Which of these steps are valid? Checking proposed lower bounds for the ³P° energy of Sb⁴³⁺

In Sb⁴³⁺, N = 8 electrons move around a fixed nucleus of charge Z = 51. In atomic units their nonrelativistic Hamiltonian is H = Σ h_i + Σ 1/r_ij, with h = −½∇² − Z/r and the second sum over the 28 pairs. We bound E, the lowest energy with total spin S = 1, orbital angular momentum L = 1 and odd parity, in the continuum and not just in a basis set. H conserves those and the z components of S and L, so we fix them all. States and levels of H always mean those of this sector. Working is shown rounded, but the final bounds have been verified in interval arithmetic from the exact integrals. Bounds on E are rounded outwards, and other bounds may be too. Some working uses unrounded values, so its last digits may not match, and a number printed as zero may only be small.

Shells and pairs
The levels of h are −Z²/2n², which is −1300.5 for the K shell (1s) and −325.125 for the L shell (2s and 2p). Call everything orthogonal to them external, or X. There h ≥ −Z²/18 = −144.5. The lowest occupation of the shells is K²L⁶, with a one-electron energy of −(7/4)Z² = −4551.75. Its only ³P° term comes from the configuration 1s² 2s 2p⁵. Call it Φ. Here are the hydrogenic pair states, with the mean number of pairs that Φ has in each.
pair | number | ⟨r₁₂⟩ | ⟨1/r₁₂⟩
1s² ¹S | 1 | 0.04289 | 31.88
1s2s ¹S | 1/2 | 0.1210 | 11.82
1s2s ³S | 3/2 | 0.1228 | 9.584
1s2p ¹P° | 5/2 | 0.1002 | 13.25
1s2p ³P° | 15/2 | 0.1055 | 11.51
2s² ¹S | 0 | 0.1660 | 7.670
2s2p ¹P° | 1 | 0.1319 | 9.762
2s2p ³P° | 4 | 0.1746 | 6.773
2p² ¹S | 2/3 | 0.1340 | 11.06
2p² ³P | 6 | 0.1415 | 8.367
2p² ¹D | 10/3 | 0.1385 | 9.443
The pairs 2s² ¹S and 2p² ¹S have the same symmetry. The element between them is 0.03701 for r₁₂.

The upper bound
Summed over the pairs, the repulsion is 31.88 + (1/2)·11.82 + (3/2)·9.584 + (5/2)·13.25 + (15/2)·11.51 + 9.762 + 4·6.773 + (2/3)·11.06 + 6·8.367 + (10/3)·9.443 = 297.5, so the hydrogenic state has the energy −4254.2. With Z − q in place of Z in its orbitals, it has −(7/4)(Z² − q²) + 5.834(Z − q). That is least at q = 1.67, and gives E ≤ −4259.0. Hydrogenic orbitals with the separate charges 50.6 for 1s, 49.1 for 2s and 47.7 for 2p, made orthogonal in order of n, give E ≤ −4262.1.

A valid lower bound to start from
Bazley's inequality says that 1/r₁₂ ≥ Π(Π r₁₂ Π)⁻¹Π for any projector Π on pair states. For each pair we may choose Π according to where the other electrons are, since that commutes with everything that acts on the pair. Take Π to project on the KK, KL or LL pair states, whichever makes the number of K electrons 2. The resulting Hamiltonian conserves the occupation of the shells. With two K electrons, each pair within the K and L shells keeps a repulsion of 1/⟨r₁₂⟩. The exception is 2s² ¹S with 2p² ¹S, whose 2 × 2 matrix has to be inverted. That gives them 6.421 and 7.955, with −1.774 between them. All other pairs keep nothing.

Φ keeps a repulsion of 23.31 + (1/2)·8.265 + (3/2)·8.145 + (5/2)·9.984 + (15/2)·9.477 + 7.582 + 4·5.726 + (2/3)·7.955 + 6·7.065 + (10/3)·7.220 = 237.9, which gives an energy of −4313.8. Each other occupation that occurs in the sector has a floor under its energy.
occupation | one-electron energy ≥ | lowest term | repulsion kept | floor
K²L⁵X | −4371.1 | 1s² 2s² 2p³ ⁴S° | 178.4 | −4192.7
K²L⁴X² | −4190.5 | 1s² 2s² 2p² with 1s² 2p⁴ ³P | 132.6 | −4057.9
Of the remaining occupations that symmetry doesn't rule out, K²L³X³ has the lowest floor, −3916.1.
So −4313.9 ≤ E ≤ −4262.1. Here, as exercises, are some proposals for other steps that a proof might take. We set them knowing the answers, and any of them may be wrong on purpose. An operator inequality has to hold in every state, so one test function can refute it, but only an argument can confirm it.

Proposal 1
The same floors, taken over all terms, show that the ground-state energy of Sb⁴⁴⁺ is at least −4048.3. Another electron only adds repulsion, so E is at least that too.
Check: It adds attraction as well. Our trial state has −4262.1, which is lower, so the step is false. For ground states the inequality runs the other way, since the new electron can go to infinity.

Proposal 2
Turn a pair term into a one-electron term. If there are n L electrons, the number of pairs among them is at least 4.5n − 11.5.
Check: There are n(n − 1)/2 pairs. In Φ that is 15, against 15.5. Completing the square for any real n would need the constant 5²/2 = 12.5. But n is a whole number, and 4.5n − n(n − 1)/2 is then at most 12.5, which it reaches at n = 5. So the step is false.

Proposal 3
Use Onsager's inequality, Σ 1/r_ij ≥ Σ (w∗σ)(r_i) − ½∫σ(w∗σ) − Nw(0)/2 for any charge σ, with w(r) = 1/√(r² + 0.028²).
Check: This w is at most 1/r. The argument also needs the w-energy of the electrons minus σ to be nonnegative, so the Fourier transform of w must be nonnegative. This w is the integral over t > 0 of (2/√π) exp(−0.028²t²) exp(−t²r²), and each Gaussian has a positive transform. So the step is valid. Its last term costs 8·35.7/2 = 143, where the whole repulsion of Φ is 298.

Proposal 4
For the pair state ψ = 1s2s ¹S, use 1/r₁₂ ≥ w|ψ⟩⟨ψ| with w = 1/(⟨r₁⟩ + ⟨r₂⟩), from the orbitals' mean radii.
Check: Here w = 1/(0.02941 + 0.1176) = 6.80. The sharpest test is the function f = r₁₂ψ, for which the left side is ⟨f|1/r₁₂|f⟩ = ⟨r₁₂⟩ = 0.121 and the right side is w⟨r₁₂⟩² = 0.0995. So the step is valid, and follows from Bazley's inequality, which keeps 1/0.1210 = 8.27.

Proposal 5
Use Temple's inequality, E ≥ μ − σ²/(β − μ), where μ and σ² are the mean and variance of H in Φ. For the second level β, take the one-electron energy of K²L⁵X.
Check: Here μ = −4254.2 and σ² = 3690. With β = −4371.1, the formula gives −4222.7. The inequality needs β to be above μ, and no higher than the true second level. The second condition holds, since the repulsion is positive. But the first fails, and the result is above our upper bound, so the step is false. A better β is available. What we have proved is that H is at least −4192.8 on the sector's states orthogonal to Φ, so by the min-max principle its second level is at least that. With that β, Temple's inequality gives E ≥ −4314.3.

Proposal 6
Sharpen Bazley's inequality for the KL and LL pairs of Φ, by letting a pair that leaves its shells attract with strength κ = 22. Those pairs now lose Δ = 51.0 of their repulsion, and the parts of ψ/r₁₂ that leave their shells have a total squared norm of σ² = 1168. The Schur complement cuts the loss to 1/(1/Δ + κ/σ²) = 26.0. Since −4192.7 − κ is still high enough, E ≥ −4288.8.
Check: The inequality for each pair is right. But a state pays κ once for every pair whose removal leaves the same shells as removing one of those pairs from K²L⁶. The lowest floor after paying is that of K²L⁵X, which has seven such pairs, and falls to −4192.7 − 7·22 = −4346.7. So the step is unproved, and that floor is all that it gives.

Proposal 7
Keep part of the repulsion in all the other pair states too. With ψ = 2s2p ¹P°, V = 1/r₁₂ and Q = 1 − |ψ⟩⟨ψ|, use V ≥ 6.41|ψ⟩⟨ψ| + 0.3QVQ.
Check: Bazley's loss Δ = 9.762 − 1/0.1319 = 2.18 is a Schur complement: it is what the coupling QVψ costs when all of QVQ is there to resist it. With only 0.7 of QVQ left, the cost is Δ/0.7 = 3.11, and it is reached by f = [1 + c(r₁₂ − ⟨r₁₂⟩)]ψ with c = 1/(0.7⟨r₁₂⟩) = 10.8. So ψ can keep up to 6.648, and the step is valid.